Temple and Schur bounds for Fe₃Mn₂ as a 5-site fragment of the honeycomb lattice

Sites 1, 2, 5 are Fe³⁺ (s = 5/2); sites 3, 4 are Mn²⁺ (s = 5/2). H = Σ J Sᵢ·Sⱼ over 4 bonds (model values, cm⁻¹):
J = 24 on 2–4
J = 4 on 1–3, 3–5
J = 2 on 3–4
Bound E(S), the lowest energy of total spin S, and find the ground state's spin.

Bounds are rounded outwards (lower ones down, upper ones up), and the squared elements w and the terms of Schur's sum are rounded up. Errors and differences come from the printed numbers.

With S(…) summing spins, H is H₀ = 4 S(1,5)·S₃ + 24 S₂·S₄ plus V = 2 S₃·S₄. If S(1,5), S(1,3,5) and S(2,4) have spins a, b and c, H₀ has Kambe's levels ε = −2 a(a+1) + 2 b(b+1) + 12 c(c+1) − 227.5. Also 2 S₃·S₄ ≥ −2×(5/2)×(5/2 + 1) = −17.5.

By Weyl, a sector's nth level is at least its nth ε − 17.5; ρ is this bound for n = 2. Its first Kambe state has ⟨H⟩ = η ≥ E, where each bond of V adds J × projection factors × the dot product of the groups it joins. V's squared elements w to other states follow from 6j symbols, and only nonzero ones are listed. Temple gives E ≥ η − Σw/(ρ − η) if η < ρ. The Schur complement gives E ≥ L if L < ρ and Σ w/(ε − 17.5 − L) ≤ η − L.

S = 5/2, 111 multiplets: (a, b, c) = (5, 5/2, 0) at ε = −270, (4, 5/2, 0) at −250, (5, 5/2, 1) at −246, (4, 3/2, 1) at −236, …
  η = −270 + 0 = −270, and ρ = −267.5.
  To (5, 5/2, 1) at −246: w = 2²×625/48 < 52.09
  To (5, 7/2, 1) at −232: w = 2²×25/2 = 50
  Temple: E ≥ −270 − 102.09/2.5 ≥ −310.84, worse than Weyl's −287.5.
  Schur: L = −276.04 works, as 52.09/12.54 + 50/26.54 ≤ 4.154 + 1.884 = 6.038 ≤ 6.04.

S = 3/2, 84 multiplets: (a, b, c) = (4, 3/2, 0) at ε = −260, (5, 5/2, 1) at −246, (3, 3/2, 0) at −244, (4, 3/2, 1) at −236, …
  η = −260 + 0 = −260, and ρ = −263.5.
  To (4, 3/2, 1) at −236: w = 2²×175/16 = 43.75
  To (4, 5/2, 1) at −226: w = 2²×175/12 < 58.34
  Temple fails, as η ≥ ρ.
  Schur: L = −266.07 works, as 43.75/12.57 + 58.34/22.57 ≤ 3.481 + 2.585 = 6.066 ≤ 6.07.

S = 7/2, 120 multiplets: (a, b, c) = (5, 7/2, 0) at ε = −256, (5, 5/2, 1) at −246, (4, 7/2, 0) at −236, (5, 7/2, 1) at −232, …
  η = −256 + 0 = −256, and ρ = −263.5.
  To (5, 5/2, 1) at −246: w = 2²×75/8 = 37.5
  To (5, 7/2, 1) at −232: w = 2²×605/432 < 5.602
  To (5, 9/2, 1) at −214: w = 2²×3185/216 < 58.99
  Temple fails, as η ≥ ρ.
  Schur: L = −267.45 works, as 37.5/3.95 + 5.602/17.95 + 58.99/35.95 ≤ 9.494 + 0.313 + 1.641 = 11.448 ≤ 11.45.

S = 1/2, 45 multiplets: (a, b, c) = (3, 1/2, 0) at ε = −250, (2, 1/2, 0) at −238, (4, 3/2, 1) at −236, (3, 1/2, 1) at −226, …
  η = −250 + 0 = −250, and ρ = −255.5.
  To (3, 1/2, 1) at −226: w = 2²×875/144 < 24.31
  To (3, 3/2, 1) at −220: w = 2²×175/9 < 77.78
  Temple fails, as η ≥ ρ.
  Schur: L = −256.11 works, as 24.31/12.61 + 77.78/18.61 ≤ 1.928 + 4.18 = 6.108 ≤ 6.11.

Diagonalization certifies −273.293 ≤ E(5/2) ≤ −273.292. Errors from that upper end, relative to η − E ≈ −270 + 273.292 = 3.292, with Schur and Ritz keeping the lowest Kambe states exactly:
  Weyl: ≥ −287.5 (432%)
  Temple: ≥ −310.84 (1141%)
  1 to 2 states: ≥ −276.04 (83%), ≤ −270 (100%)
  3 to 5 states: ≥ −274.18 (27%), ≤ −271.95 (41%)
  9 states: ≥ −273.309 (0.52%), ≤ −273.215 (2.3%)
  17 states: ≥ −273.305 (0.39%), ≤ −273.234 (1.8%)
Second-order perturbation theory, −270 − 52.09/24 − 50/38 ≈ −273.49, is too low by 6.0% of η − E.

For other spins Weyl gives E(9/2) ≥ −255.5 from (5, 9/2, 0), E(11/2) ≥ −233.5 from (5, 11/2, 0), E(13/2) ≥ −209.5 from (5, 11/2, 1), and no less for the rest. So S = 5/2 is lowest, by between −267.45 + 273.292 = 5.842 and −260 + 273.293 = 13.293 cm⁻¹.